Boundary terms in a cluster bound for the t–J model on the plaquette ladder at n = 1/2

Spin-½ electrons move on an infinite one-dimensional lattice with sites A, B, C and D in each cell, and the operators c are projected so that no site is doubly occupied. Each cell's bonds, with the far end's cell offset in brackets, are of three types:
  α (in plaquettes): A–B, C–D, with t = 1, J = 0.4
  β (in plaquettes): A–C, B–D, with t = 1, J = 0.4
  γ (between plaquettes): B–A(1), D–C(1), with t = 0.7, J = 0.2
Each site has three bonds.

  H = Σ_bonds [−t T_ij + J(S_i·S_j − (1/4) n_i n_j)],

with T_ij = Σ_σ (c†_iσ c_jσ + h.c.), n_i = n_i↑ + n_i↓ and S_i the spin at i. There are n = 1/2 electrons per site, or 2 per cell, and e is the ground-state energy per site.

Take the cluster A0 B0 C0 D0 A1, with sites numbered 1 to 5 in that order. Sites are named by position, so B1 is site B of cell 1. Which equalities between the means of equivalent operators raise its lower bound on e most, once the weights of H's own terms are optimized?

Bounds are rounded outwards (lower ones down, upper ones up). Gaps and percentages come from the printed numbers.

Averaging a ground state over the lattice's symmetries keeps its energy and gives equivalent terms equal means. All sites are equivalent. So if a cluster operator h has the same total coefficient, for each type of term, as one cell of H − μ Σ n_i, then 4e − 2μ = ⟨h⟩, which is at least the lowest level λ of h over all sectors of particle number and Sᶻ. Each bound has its own best μ, and a cluster's means refer to a mixture of the lowest states of h with the right density. The cluster has the bonds α 12 34, β 13 24, γ 25. Equal weights give
  h = −(T_12 + T_13 + T_24 + T_34) − 1.4 T_25 + 0.4(S_1·S_2 + S_1·S_3 + S_2·S_4 + S_2·S_5 + S_3·S_4) − 0.1(n_1 n_2 + n_1 n_3 + n_2 n_4 + n_2 n_5 + n_3 n_4) − μ[0.8(n_1 + n_2 + n_3 + n_4 + n_5)],
and e ≥ −0.9202 at μ ≈ −0.09. The largest sector has 30 states. Some of the means that should agree are (uncertified)
  T_12 0.538, T_34 0.685;
  S_1·S_2 −0.080, S_3·S_4 −0.100;
  n_1 n_2 0.197, n_3 n_4 0.142;
  T_13 0.685, T_24 0.538;
  S_1·S_3 −0.100, S_2·S_4 −0.080;
  n_1 n_3 0.142, n_2 n_4 0.197;
  n_1 0.495, n_2 0.515, n_3 0.496, n_4 0.495, n_5 0.499.
The optimized weights, at μ = −0.06, round to
  h = −1.46 T_12 − 0.54 T_34 − 0.54 T_13 − 1.46 T_24 − 1.4 T_25 + 0.39 S_1·S_2 + 0.41 S_3·S_4 + 0.41 S_1·S_3 + 0.39 S_2·S_4 + 0.4 S_2·S_5 − 0.04 n_1 n_2 − 0.16 n_3 n_4 − 0.16 n_1 n_3 − 0.04 n_2 n_4 − 0.1 n_2 n_5 − 0.01 n_1 + 0.11 n_2 + 0.08 n_3 − 0.01 n_4 + 0.07 n_5.
With 0, 1, 2, … electrons the lowest levels are about 0.00, −2.52, −3.485, −3.481, −3.12, −1.14. The proved minimum gives e ≥ [−3.4851 − 0.06 × 2]/4 ≥ −0.9013. A separate certificate, not shown, has less rounded coefficients, and its own minimum over all particle numbers gives −0.9009.

Upper bounds come from trial states. Uncorrelated sites, filled at random, have energy −0.03125. A Fermi sea with one fixed spin direction on each site (a net spin of 0.25 per site) gives e ≤ −0.6405. Matrix-product states of bond dimension 16, 40 and 100 give e ≤ −0.8042, −0.8057 and −0.8058. A gap is the distance from a lower bound to −0.8058, relative to the energy −0.03125 + 0.8058 ≈ 0.7746 gained over the uncorrelated sites.

If operators F and G are equivalent in the lattice, a multiple of F − G may be added to h, and the best one forces ⟨F⟩ = ⟨G⟩. We write S_ij = ½ c†_i σ c_j + h.c. (σ being the Pauli matrices). For the five types of operator whose means disagree most, among simple ones on up to three orbitals, imposing just the most violated relation gives
  T_14 − T_23, with mean 0.204: e ≥ −0.8855;
  n_3 T_14 − n_4 T_23, with mean 0.168: e ≥ −0.8877;
  S_3·S_24 − S_4·S_13, with mean 0.075: e ≥ −0.8890;
  S_3·S_12 − S_1·S_34, with mean 0.075: e ≥ −0.8890;
  S_2·S_3 − S_1·S_4, with mean 0.075: e ≥ −0.8892.
Each step below makes such trials and keeps the best, reoptimizing all coefficients. An arrow is a translation, and ~ another symmetry.
step | F | G | their sites | ⟨F⟩, ⟨G⟩ before | both after | lower bound | its rise as a share of the starting gap
1 | T_14 | T_23 | A0 D0 ~ B0 C0 | 0.568, 0.364 | 0.443 | −0.8855 | 16%
2 | S_4·S_23 | S_2·S_14 | D0 B0 C0 ~ B0 A0 D0 | −0.146, −0.173 | −0.161 | −0.8836 | 2.0%
3 | S_1·S_23 | S_3·S_14 | A0 B0 C0 ~ C0 A0 D0 | −0.138, −0.163 | −0.144 | −0.8823 | 1.4%
4 | S_1·S_23 | S_2·S_14 | A0 B0 C0 ~ B0 A0 D0 | −0.144, −0.163 | −0.156 | −0.8812 | 1.2%
5 | n_2 T_34 | n_4 T_12 | B0 C0 D0 ~ D0 A0 B0 | 0.308, 0.297 | 0.308 | −0.8804 | 0.8%
6 | n_2 T_13 | n_1 T_24 | B0 A0 C0 ~ A0 B0 D0 | 0.306, 0.294 | 0.304 | −0.8797 | 0.7%
7 | S_3·S_12 | S_1·S_34 | C0 A0 B0 ~ A0 C0 D0 | −0.186, −0.196 | −0.186 | −0.8792 | 0.5%
8 | S_1·S_24 | S_2·S_13 | A0 B0 D0 ~ B0 A0 C0 | −0.190, −0.197 | −0.192 | −0.8789 | 0.3%
9 | n_4 S_2·S_3 | n_2 S_1·S_4 | D0 B0 C0 ~ B0 A0 D0 | −0.001, −0.007 | −0.005 | −0.8785 | 0.4%
10 | S_4·S_12 | S_2·S_34 | D0 A0 B0 ~ B0 C0 D0 | −0.187, −0.194 | −0.184 | −0.8778 | 0.7%
11 | S_3·S_24 | S_4·S_13 | C0 B0 D0 ~ D0 A0 C0 | −0.198, −0.205 | −0.196 | −0.8774 | 0.4%
12 | n_1 S_2·S_3 | n_2 S_1·S_4 | A0 B0 C0 ~ B0 A0 D0 | −0.003, −0.007 | −0.005 | −0.8771 | 0.3%

Optimizing the weights of H's terms imposes 10 relations and gives −0.9009. Whole families add to that:
family | more relations | lower bound | share of that gap closed
+ S_k·S_ij | 9 | −0.8795 | 23%
+ n_k S_i·S_j | 9 | −0.8824 | 19%
+ n_k T_ij | 9 | −0.8840 | 18%
+ T_ij | 1 | −0.8855 | 16%
+ S_i·S_j | 1 | −0.8892 | 12%
+ n_i n_j | 1 | −0.8981 | 2.9%
+ n_k n_i n_j | 3 | −0.8982 | 2.8%
+ the families on up to two orbitals together | 3 | −0.8852 | 17%
+ the families on up to three orbitals together | 33 | −0.8768 | 25%
The single families' largest mismatches at the optimized weights are S_3·S_24 −0.157 against S_4·S_13 −0.232; n_4 S_2·S_3 0.011 against n_2 S_1·S_4 −0.023; n_3 T_14 0.291 against n_4 T_23 0.123; T_14 0.568 against T_23 0.364; S_2·S_3 −0.087 against S_1·S_4 −0.162; n_2 n_3 0.242 against n_1 n_4 0.216; n_2 n_3 n_4 0.044 against n_1 n_3 n_4 0.026.
The last row took 0.1 s from a warm start, and the twelve chosen relations reach 99% of its gain over their starting point.

The gap 0.0710 of the best bound splits among the terms of H by the difference of their uncertified means:
term | coefficient per site | mean in the bound | in the best trial state | part of the gap
T_ij on α bonds | −0.5 | 0.6265 | 0.6685 | −0.021
S_i·S_j on α bonds | 0.2 | −0.0906 | −0.0742 | 0.003
T_ij on β bonds | −0.5 | 0.6265 | 0.6488 | −0.011
S_i·S_j on β bonds | 0.2 | −0.0906 | −0.1148 | −0.005
T_ij on γ bonds | −0.35 | 0.5280 | 0.2499 | 0.097
S_i·S_j on γ bonds | 0.1 | −0.0757 | −0.0086 | 0.007
Three smaller terms, not listed, make up 0.001.

Result: −0.8768 ≤ e ≤ −0.8058, a gap of 9.2%. The lower bound comes from adding the families on up to three orbitals together, by a separate certificate that is not shown. The best mean-field energy found, −0.6405, is too high by 0.1653 to 0.2363.